Magnetization curves of an Ising model on the checkerboard lattice, with J₁, J₂, J₃, J₄ and J₅

The infinite checkerboard lattice consists of the integer points (x, y) with x + y odd, with metric R² = x² + y². Only symmetries that also keep the grid of points with x and y both even count. Each site has a spin σ = ±1, and H = Σ J σᵢσⱼ, counting each pair once, with couplings labelled by symmetry class.

class | R² | example | pairs per site
1 | 2 | (1,0) to (0,1) | 2
2 | 4 | (−1,0) to (1,0) | 1
3 | 8 | (−1,0) to (1,2) | 2
4 | 10 | (3,0) to (0,1) | 4
5 | 16 | (−3,0) to (1,0) | 1

Bound the least energy per site E₀ at each magnetization M from 0 to 1, for (J₁, J₂, J₃, J₄, J₅) = (12, 6, 4, 3, −1), (6, 2, −1, 1, 1), (4, −2, 1, 1, 1), (4, −1, 1, −1, −1), (20, 2, 4, 5, 2), (10, 2, 2, 4, 5), (10, 2, −1, 3, 2) and (12, 8, 7, 5, 3).

With spatial averages M = ⟨σ⟩ and C = ⟨σᵢσⱼ⟩, the energy per site is E = 2J₁C₁ + J₂C₂ + 2J₃C₃ + 4J₄C₄ + J₅C₅. An inequality that holds in every state of a small cluster can be averaged over all the cluster's symmetry images. That makes it a linear constraint on these moments in any configuration, periodic or not. Below, a, b, c, … are the values on a cluster's sites, in order, and brackets give the classes of their pairs. Coexisting domains of two structures attain the chord between their points (M, E). Kanamori's method proves a chord to be E₀ by writing E minus the chord as a sum of nonnegative terms.

For (12, 6, 4, 3, −1), E = 24C₁ + 6C₂ + 8C₃ + 12C₄ − C₅. A search of periodic cells suggests these structures, with moments (M, C₁, C₂, C₃, C₄, C₅):
I: σ = −1 only where x ≡ 1 mod 2 (2-site cell); (0, −1, 1, 1, −1, 1); E = −23
II: σ = −1 only where y ≡ 1 mod 4 (4-site cell); (1/2, 0, 0, 0, 0, 1); E = −1
III: σ = +1 everywhere; (1, 1, 1, 1, 1, 1); E = 49

On the pair a (3,0), b (0,1) [in class 4], L₁ = ⟨(1−a)(1−b)⟩ = 1 − 2M + C₄ ≥ 0.
On (1,0), (0,1) [in class 1], L₂ = ⟨(1−a)(1−b)⟩ = 1 − 2M + C₁ ≥ 0.
On the 4-site cluster a (2,−1), b (−1,0), c (0,1), d (1,2) [bc, cd in class 1; ac, bd in 3; ab, ad in 4], ⟨(a+b+c+d−1)²⟩ = 5 − 8M + 4C₁ + 4C₃ + 4C₄ ≥ 1, as the sum is odd, so L₃ = 1 − 2M + C₁ + C₃ + C₄ ≥ 0.
On the square a (0,−1), b (−1,0), c (1,0), d (0,1) [ab, ac, bd, cd in 1; ad, bc in 2], ⟨(a+b+c+d−1)²⟩ = 5 − 8M + 8C₁ + 4C₂ ≥ 1, so L₄ = 1 − 2M + 2C₁ + C₂ ≥ 0.
Chord I–II is exact, as E − (44M − 23) = 4L₁ + 4L₂ + 8L₃ + 6L₄ + (1 − C₅) ≥ 0.
On (−1,0), (1,2) [in class 3], L₅ = ⟨(1−a)(1−b)⟩ = 1 − 2M + C₃ ≥ 0.
On (−1,0), (1,0) [in class 2], L₆ = ⟨(1−a)(1−b)⟩ = 1 − 2M + C₂ ≥ 0.
Chord II–III is exact, as E − (100M − 51) = 12L₁ + 24L₂ + 8L₅ + 6L₆ + (1 − C₅) ≥ 0.

So in a field, with energy E − hM, M = 0 for 0 < h < 44, M = 1/2 for 44 < h < 100 and M = 1 for h > 100. A linear program at fixed M also bounds E₀, starting from the range that the one-site moment leaves each term alone (Fréchet's inequalities). The table gives its bound at the M of I and II as larger clusters are admitted, and the worst gap there, relative to the 23 by which I beats a random arrangement with the same M, which has E = 0.

M | 0 | 1/2 | gap
each term alone (Fréchet) | −51 | −1 | 122%
plus L on ≤ 4 sites | −23 | −1 | 0

For (6, 2, −1, 1, 1), E = 12C₁ + 2C₂ − 2C₃ + 4C₄ + C₅. The candidates are:
I: M = 0, E = −15
IV: σ = −1 only at (0,1), with periods (2,2), (2,−2) (4-site √2×√2 cell); (1/2, 0, 0, 1, 0, 1); E = −1
III: M = 1, E = 17

On (−1,0), (3,0), (1,2) [ac, bc in 3; ab in 5], (a+b−c)² ≥ 1 gives L₇ = 1 − 2C₃ + C₅ ≥ 0.
Chord I–IV is exact, as E − (28M − 15) = 4L₁ + 8L₂ + 2L₄ + L₇ ≥ 0.
Chord IV–III is exact, as E − (36M − 19) = 4L₁ + 12L₂ + 2L₆ + L₇ ≥ 0.
So M = 0 for 0 < h < 28, M = 1/2 for 28 < h < 36 and M = 1 for h > 36. At M = 0 the linear program's bound, with Fréchet's inequalities always kept, drops from −15 to −19 without L₄ and −17 without L₇. No other single L matters there.

For (4, −2, 1, 1, 1), E = 8C₁ − 2C₂ + 2C₃ + 4C₄ + C₅. The candidates are:
I: M = 0, E = −11
V: σ = −1 only where y ≡ 0 mod 4 (4-site cell); (1/2, 0, 1, 0, 0, 1); E = −1
III: M = 1, E = 13

On (−1,0), (1,0), (3,0) [ab, bc in 2; ac in 5], (a−b+c)² ≥ 1 gives L₈ = 1 − 2C₂ + C₅ ≥ 0.
Chord I–V is exact, as E − (20M − 11) = 2L₁ + 6L₂ + 2L₃ + L₈ ≥ 0.
Chord V–III is exact, as E − (28M − 15) = 4L₁ + 8L₂ + 2L₅ + L₈ ≥ 0.
So M = 0 for 0 < h < 20, M = 1/2 for 20 < h < 28 and M = 1 for h > 28. At M = 0 the linear program's bound drops from −11 to −15 without L₃. No other single L matters there.

For (4, −1, 1, −1, −1), E = 8C₁ − C₂ + 2C₃ − 4C₄ − C₅. The candidates are:
VI: σ = +1 only where y ≡ 0 mod 3 (6-site cell); (−1/3, −1/3, 1/3, −1/3, 1/3, 1/3); E = −16/3
VII: σ = −1 only where y ≡ 0 mod 3 (6-site cell); (1/3, −1/3, 1/3, −1/3, 1/3, 1/3); E = −16/3
III: M = 1, E = 4

On (0,−1), (3,0), (1,2) [bc in 3; ab, ac in 4], (b+c−a)² ≥ 1 gives L₉ = 1 + C₃ − 2C₄ ≥ 0.
On (1,0), (3,0), (0,1) [ac in 1; ab in 2; bc in 4], (a−b+c)² ≥ 1 gives L₁₀ = 1 + C₁ − C₂ − C₄ ≥ 0.
On (−3,0), (1,0), (0,1) [bc in 1; ac in 4; ab in 5], (b+c−a)² ≥ 1 gives L₁₁ = 1 + C₁ − C₄ − C₅ ≥ 0.
On (0,−1), (1,0), (2,1) [ab, bc in 1; ac in 3], (a+b+c)² ≥ 1 gives L₁₂ = 1 + 2C₁ + C₃ ≥ 0.
On a (0,−1), b (−1,0), c (3,0), d (2,1), e (1,2) [ab, cd, de in 1; ad, be, ce in 3; ac, ae, bd in 4; bc in 5], ⟨(c+d+e−a−b)²⟩ = 5 + 6C₁ − 2C₃ − 6C₄ − 2C₅ ≥ 1, so L₁₃ = 2 + 3C₁ − C₃ − 3C₄ − C₅ ≥ 0.
Chord VI–VII is exact, as E + 16/3 = (1/3)L₉ + L₁₀ + (1/3)L₁₁ + (7/3)L₁₂ + (2/3)L₁₃ ≥ 0.
Chord VII–III is exact, as E − (14M − 10) = 6L₂ + L₅ + L₉ + L₁₀ + L₁₁ ≥ 0.
So M = 1/3 for 0 < h < 14 and M = 1 for h > 14. At M = 1/3 the linear program's bound drops from −16/3 to −17/3 without L₁₀. No other single L matters there.

For (20, 2, 4, 5, 2), E = 40C₁ + 2C₂ + 8C₃ + 20C₄ + 2C₅. The candidates are:
I: M = 0, E = −48
VIII: σ = −1 only where y ≡ 1, 3 mod 6 (6-site cell); (1/3, −1/3, 1/3, 1/3, −1/3, 1/3); E = −16
II: M = 1/2, E = 2
IX: σ = −1 only where y ≡ 1 mod 6 (6-site cell); (2/3, 1/3, 1/3, 1/3, 1/3, 1/3); E = 24
III: M = 1, E = 72

On the parallelogram a (0,−1), b (−1,0), c (3,0), d (2,1) [ab, cd in 1; ad in 3; ac, bd in 4; bc in 5], ⟨(a+b+c+d−1)²⟩ = 5 − 8M + 4C₁ + 2C₃ + 4C₄ + 2C₅ ≥ 1, so L₁₄ = 2 − 4M + 2C₁ + C₃ + 2C₄ + C₅ ≥ 0.
Chord I–VIII is exact, as E − (96M − 48) = 10L₁ + 26L₂ + 6L₃ + 2L₄ + 2L₁₄ ≥ 0.
On a (0,−1), b (2,−1), c (−1,0), d (3,0), e (2,1), f (−1,2), g (1,2), k (0,3), add these lines, whose means follow the arrows:
  −2(b + f) − 4(a + c + d + e + g + k) → −28M
  ac + bd + de + eg + fk + gk → 6C₁
  ae + cg + dg + ek → 4C₃
  ad + af + ag + bc + bg + ce + ck + ef → 8C₄
  ak + cd → 2C₅
  dk − bf → 0, in a further class 6, with R² = 18
Over 2⁸ states the least sum is −12, so L₁₅ = 6 − 14M + 3C₁ + 2C₃ + 4C₄ + C₅ ≥ 0.
Chord VIII–II is exact, as E − (108M − 52) = 8L₁ + 26L₂ + 4L₃ + 2L₄ + 2L₁₅ ≥ 0.
Chord II–IX is exact, as E − (132M − 64) = 12L₁ + 34L₂ + 4L₅ + 2L₆ + 2L₁₅ ≥ 0.
On (−3,0), (1,0) [in class 5], L₁₆ = ⟨(1−a)(1−b)⟩ = 1 − 2M + C₅ ≥ 0.
Chord IX–III is exact, as E − (144M − 72) = 20L₁ + 40L₂ + 8L₅ + 2L₆ + 2L₁₆ ≥ 0.
So M = 0 for 0 < h < 96, M = 1/3 for 96 < h < 108, M = 1/2 for 108 < h < 132, M = 2/3 for 132 < h < 144 and M = 1 for h > 144. At M = 0 the linear program's bound drops from −48 to −52 without L₄. No other single L matters there.

For (10, 2, 2, 4, 5), E = 20C₁ + 2C₂ + 4C₃ + 16C₄ + 5C₅. The candidates are:
I: M = 0, E = −25
VIII: M = 1/3, E = −25/3
X: σ = −1 only where y ≡ 1, 3 mod 8 (8-site cell); (1/2, 0, 1/2, 1/2, 0, 0); E = 3
IX: M = 2/3, E = 47/3
III: M = 1, E = 47

On a (−2,−1), b (0,−1), c (−3,0), d (1,0), e (1,2), f (0,3), add:
  −(a + e) − 2(b + c + d + f) → −10M
  ac + bd + ef → 3C₁
  ad + bc + be + df → 4C₄
  bf + cd → 2C₅
  cf − ae → 0, in class 6
Over 2⁶ states the least sum is −5, so L₁₇ = 5 − 10M + 3C₁ + 4C₄ + 2C₅ ≥ 0.
Chord I–VIII is exact, as E − (50M − 25) = 2L₁ + (9/2)L₂ + 4L₃ + 2L₄ + (5/2)L₁₇ ≥ 0.
On a (0,−1), b (2,−1), c (−1,0), d (1,0), e (3,0), f (0,1), g (−1,2), k (0,3), add:
  −2(b + g) − 4(a + c + d + e + f + k) → −28M
  ac + ad + bd + be + cf + df + fg + gk → 8C₁
  af + cd + de + fk → 4C₂
  ae + ag + bc + ck + dk + ef → 6C₄
  ak + ce → 2C₅
  ek − bg → 0, in class 6
Over 2⁸ states the least sum is −12, so L₁₈ = 6 − 14M + 4C₁ + 2C₂ + 3C₄ + C₅ ≥ 0.
Chord VIII–X is exact, as E − (68M − 31) = L₁ + 7L₂ + 2L₁₅ + L₁₇ + L₁₈ ≥ 0.
Chord X–IX is exact, as E − (76M − 35) = 5L₁ + 10L₂ + 2L₁₅ + 2L₁₆ + L₁₈ ≥ 0.
Chord IX–III is exact, as E − (94M − 47) = 16L₁ + 20L₂ + 4L₅ + 2L₆ + 5L₁₆ ≥ 0.
So M = 0 for 0 < h < 50, M = 1/3 for 50 < h < 68, M = 1/2 for 68 < h < 76, M = 2/3 for 76 < h < 94 and M = 1 for h > 94. At M = 0 the linear program's bound drops from −25 to −27 without L₄. No other single L matters there.

For (10, 2, −1, 3, 2), E = 20C₁ + 2C₂ − 2C₃ + 12C₄ + 2C₅. The candidates are:
I: M = 0, E = −30
XI: σ = −1 only where 2x + y ≡ 0, 2 mod 6 (6-site cell); (1/3, −1/3, 1/3, 2/3, −1/3, 1/3); E = −32/3
XII: σ = −1 only where 2x + y ≡ 0 mod 6 (6-site cell); (2/3, 1/3, 1/3, 2/3, 1/3, 1/3); E = 32/3
III: M = 1, E = 34

Chord I–XI is exact, as E − (58M − 30) = 10L₁ + (29/2)L₂ + 2L₄ + L₇ + (1/2)L₁₇ ≥ 0.
Chord XI–XII is exact, as E − (64M − 32) = 9L₁ + 16L₂ + L₇ + L₁₈ ≥ 0.
Chord XII–III is exact, as E − (70M − 36) = 12L₁ + 20L₂ + 2L₆ + L₇ + L₁₆ ≥ 0.
So M = 0 for 0 < h < 58, M = 1/3 for 58 < h < 64, M = 2/3 for 64 < h < 70 and M = 1 for h > 70. At M = 0 the linear program's bound drops from −30 to −32 without L₄. No other single L matters there.

For (12, 8, 7, 5, 3), E = 24C₁ + 8C₂ + 14C₃ + 20C₄ + 3C₅. The candidates are:
I: M = 0, E = −19
XIII: σ = −1 only where 3x + 2y ≡ 0, 1, 5, 6, 9 mod 12 (12-site cell); (1/6, 0, −2/3, −2/3, 0, 1/3); E = −41/3
VIII: M = 1/3, E = −19/3
II: M = 1/2, E = 3
IX: M = 2/3, E = 23
III: M = 1, E = 69

On a (2,−1), b (−1,0), c (1,0), d (3,0), e (0,1), f (2,1), g (−1,2), k (1,2), l (0,3) [ac, ad, be, ce, cf, df, eg, ek, fk, gl, kl in 1; af, bc, cd, el, gk in 2; bg, ck, ef in a further class 2′, with R² = 4; ae, bk, cg, dk, fl in 3; ab, ak, bf, bl, cl, de, fg in 4; bd in 5; ag, dl in 6; al, dg in a further class 7, with R² = 20], ⟨(a+2b+c+d+e+f−g+k+l−1)²⟩ = 13 − 16M + 16C₁ + 8C₂ + 8C₃ + 16C₄ + 4C₅ ≥ 1, so L₁₉ = 3 − 4M + 4C₁ + 2C₂ + 2C₃ + 4C₄ + C₅ ≥ 0.
Chord I–XIII is exact, as E − (32M − 19) = 8L₃ + 2L₄ + 3L₁₉ ≥ 0.
On a (−1,0), b (1,0), c (2,1), d (0,3) [bc in 1; ab in 2; cd in 3; ac, ad, bd in 4], ⟨(a+b+c+d−1)²⟩ = 5 − 8M + 2C₁ + 2C₂ + 2C₃ + 6C₄ ≥ 1, so L₂₀ = 2 − 4M + C₁ + C₂ + C₃ + 3C₄ ≥ 0.
On a (0,−1), b (2,−1), c (−1,0), d (1,0), e (3,0), f (0,1), g (2,1), k (−1,2), l (1,2), m (0,3), add:
  −(b + k) − 2(a + c + d + e + f + g + l + m) → −18M
  ac + ad + be + cf + df + dg + fl + gl + km → 9C₁
  af + cd + de + fm → 4C₂
  ag + bf + cl + dk + el + gm → 6C₃
  2(dm + ef) + ae + ak + al + bc + bl + cg + cm + gk → 12C₄
  am + ce → 2C₅
  em − bk → 0, in class 6
Over 2¹⁰ states the least sum is −9, so L₂₁ = 9 − 18M + 9C₁ + 4C₂ + 6C₃ + 12C₄ + 2C₅ ≥ 0.
On a cluster of 16 sites, optimized weights (not listed), checked on all 2¹⁶ states, give L₂₂ = 42 − 96M + 39C₁ + 13C₂ + 32C₃ + 48C₄ + 12C₅ ≥ 0.
Chord XIII–VIII is exact, as E − (44M − 21) = (11/2)L₃ + (11/3)L₄ + (1/6)L₂₀ + (1/2)L₂₁ + (1/6)L₂₂ ≥ 0.
On a (0,−1), b (−1,0), c (1,0), d (3,0), e (2,1) [ab, ac, ce, de in 1; bc, cd in 2; ae in 3; ad, be in 4; bd in 5], ⟨(a+b+c+d+e−2)²⟩ = 9 − 20M + 8C₁ + 4C₂ + 2C₃ + 4C₄ + 2C₅ ≥ 1, so L₂₃ = 4 − 10M + 4C₁ + 2C₂ + C₃ + 2C₄ + C₅ ≥ 0.
Chord VIII–II is exact, as E − (56M − 25) = (19/2)L₃ + (1/2)L₄ + (3/2)L₂₀ + 3L₂₃ ≥ 0.
Chord II–IX is exact, as E − (120M − 57) = 8L₁ + 15L₂ + 8L₅ + 8L₆ + 3L₁₅ ≥ 0.
Chord IX–III is exact, as E − (138M − 69) = 20L₁ + 24L₂ + 14L₅ + 8L₆ + 3L₁₆ ≥ 0.
So M = 0 for 0 < h < 32, M = 1/6 for 32 < h < 44, M = 1/3 for 44 < h < 56, M = 1/2 for 56 < h < 120, M = 2/3 for 120 < h < 138 and M = 1 for h > 138. At M = 0 the linear program's bound drops from −19 to −39/2 without L₃ and −41/2 without L₁₉. No other single L matters there.

The searches whose results were kept took 3 s.